Symmetry sectors of the spin-1/2 XXZ model on a graph of six sites and eleven bonds

The bonds ⟨ij⟩ are 1–2, 1–3, 1–4, 1–5, 2–4, 2–6, 3–4, 3–5, 3–6, 4–5, 5–6. H = Σ J [SᵢˣSⱼˣ + SᵢʸSⱼʸ + Δ SᵢᶻSⱼᶻ], in the sector whose total Sᶻ is N below its maximum. Enclose the lowest eigenvalue E₀, and find its symmetry, for
  (a) N = 3; J = 4; Δ = −1/2
  (b) N = 3; J = 4; Δ = 4

Bounds are rounded outwards (lower ones down, upper ones up).

(a) Split the 20 states by their signs under the site swap (1 3)(2 6)(4 5), the site swap (1 5)(2 6)(3 4) and ↑ ↔ ↓. In a sector, the amplitudes of a few configurations fix the rest, and each row below gives Hψ at one of them.

Sector (+ + +), on ↓↓↓↑↑↑, ↓↓↑↓↑↑, ↓↓↑↑↓↑, ↓↓↑↑↑↓, ↓↑↑↓↑↓: [[7/2, 2, 4, 4, 2], [4, −1/2, 4, 0, 2], [4, 2, 7/2, 4, 2], [2, 0, 2, 13/2, 2], [4, 2, 4, 8, 7/2]]. Its characteristic polynomial is x⁵ − (33/2)x⁴ + (25/2)x³ + (675/4)x² − (147/16)x − 1413/32 = (x + 1/2)(x⁴ − 17x³ + 21x² + (633/4)x − 1413/16). At x = −2.7 − u, x⁴ − 17x³ + 21x² + (633/4)x − 1413/16 is u⁴ + 27.8u³ + 202.44u² + 405.672u + 25.2576, which has no zero for u ≥ 0, and at x = −2.6 it has the other sign, −13.3129. The factor x + 1/2 vanishes at −1/2 = −0.5. So the lowest root lies between −2.7 and −2.6.

Sector (+ + −), on ↓↓↑↑↑↓: one level, 13/2.

Sector (+ − +), on ↓↓↑↑↓↑, ↓↓↑↑↑↓: [[−1/2, 4], [2, −3/2]]. Each diagonal entry, less the sizes of the rest of its row, gives the start of a Gershgorin disc: −9/2, −7/2. So no level is below −9/2.

Sector (+ − −), on ↓↓↓↑↑↑, ↓↓↑↑↑↓: [[7/2, 4], [2, −3/2]]. Gershgorin's discs start at −1/2, −7/2. So no level is below −7/2.

Sector (− + +), on ↓↓↓↑↑↑, ↓↓↑↑↑↓: [[−1/2, 4], [2, −3/2]]. Gershgorin's discs start at −9/2, −7/2. So no level is below −9/2.

Sector (− + −), on ↓↓↑↑↓↑, ↓↓↑↑↑↓: [[7/2, 4], [2, −3/2]]. Gershgorin's discs start at −1/2, −7/2. So no level is below −7/2.

Sector (− − +), on ↓↓↑↑↑↓: one level, −3/2.

Sector (− − −), on ↓↓↓↑↑↑, ↓↓↑↓↑↑, ↓↓↑↑↓↑, ↓↓↑↑↑↓, ↓↑↑↓↑↓: [[−1/2, 2, 4, 4, −2], [4, −1/2, 4, 0, 2], [4, 2, −1/2, 4, −2], [2, 0, 2, −3/2, 2], [−4, 2, −4, 8, 7/2]]. Its polynomial is x⁵ − (1/2)x⁴ − (183/2)x³ + (19/4)x² + (28813/16)x + 55035/32 = (x + 9/2)(x⁴ − 5x³ − 69x² + (1261/4)x + 6115/16). At x = −7.94 − u, x⁴ − 5x³ − 69x² + (1261/4)x + 6115/16 is u⁴ + 36.76u³ + 428.3616u² + 1536.94…u + 6.42…, and at x = −7.93 it is about −8.91. The factor x + 9/2 vanishes at −9/2 = −4.5. So the lowest root lies between −7.94 and −7.93.

So −7.94 ≤ E₀ ≤ −7.93, in sector (− − −). Every level of the other sectors is at least 3.43 higher. A bound from the fully symmetric sector alone would have been false.

(b) Split the 20 states by their signs under the site swap (1 3)(2 6)(4 5), the site swap (1 5)(2 6)(3 4) and ↑ ↔ ↓.

Sector (+ + +), on ↓↓↓↑↑↑, ↓↓↑↓↑↑, ↓↓↑↑↓↑, ↓↓↑↑↑↓, ↓↑↑↓↑↓: [[−10, 2, 4, 4, 2], [4, 4, 4, 0, 2], [4, 2, −10, 4, 2], [2, 0, 2, 2, 2], [4, 2, 4, 8, −28]]. Its polynomial is x⁵ + 42x⁴ + 296x³ − 3024x² − 18480x + 70560 = (x + 14)(x⁴ + 28x³ − 96x² − 1680x + 5040). At x = −29.12 − u, x⁴ + 28x³ − 96x² − 1680x + 5040 is u⁴ + 88.48u³ + 2545.7664u² + 23631.16…u + 212.23…, and at x = −29.11 it is about −23.82. The factor x + 14 vanishes at −14. So the lowest root lies between −29.12 and −29.11.

Sector (+ + −), on ↓↓↑↑↑↓: one level, 2.

Sector (+ − +), on ↓↓↑↑↓↑, ↓↓↑↑↑↓: [[−14, 4], [2, −6]]. Gershgorin's discs start at −18, −8. So no level is below −18.

Sector (+ − −), on ↓↓↓↑↑↑, ↓↓↑↑↑↓: [[−10, 4], [2, −6]]. Gershgorin's discs start at −14, −8. So no level is below −14.

Sector (− + +), on ↓↓↓↑↑↑, ↓↓↑↑↑↓: [[−14, 4], [2, −6]]. Gershgorin's discs start at −18, −8. So no level is below −18.

Sector (− + −), on ↓↓↑↑↓↑, ↓↓↑↑↑↓: [[−10, 4], [2, −6]]. Gershgorin's discs start at −14, −8. So no level is below −14.

Sector (− − +), on ↓↓↑↑↑↓: one level, −6.

Sector (− − −), on ↓↓↓↑↑↑, ↓↓↑↓↑↑, ↓↓↑↑↓↑, ↓↓↑↑↑↓, ↓↑↑↓↑↓: [[−14, 2, 4, 4, −2], [4, 4, 4, 0, 2], [4, 2, −14, 4, −2], [2, 0, 2, −6, 2], [−4, 2, −4, 8, −28]]. Its polynomial is x⁵ + 58x⁴ + 984x³ + 3472x² − 29936x − 124128 = (x + 18)(x⁴ + 40x³ + 264x² − 1280x − 6896). At x = −30.06 − u, x⁴ + 40x³ + 264x² − 1280x − 6896 is u⁴ + 80.24u³ + 2078.4216u² + 17368.54…u + 138.64…, and at x = −30.05 it is about −34.83. The factor x + 18 vanishes at −18. So the lowest root lies between −30.06 and −30.05.

So −30.06 ≤ E₀ ≤ −30.05, in sector (− − −). Every level of the other sectors is at least 0.93 higher. A bound from the fully symmetric sector alone would have been false.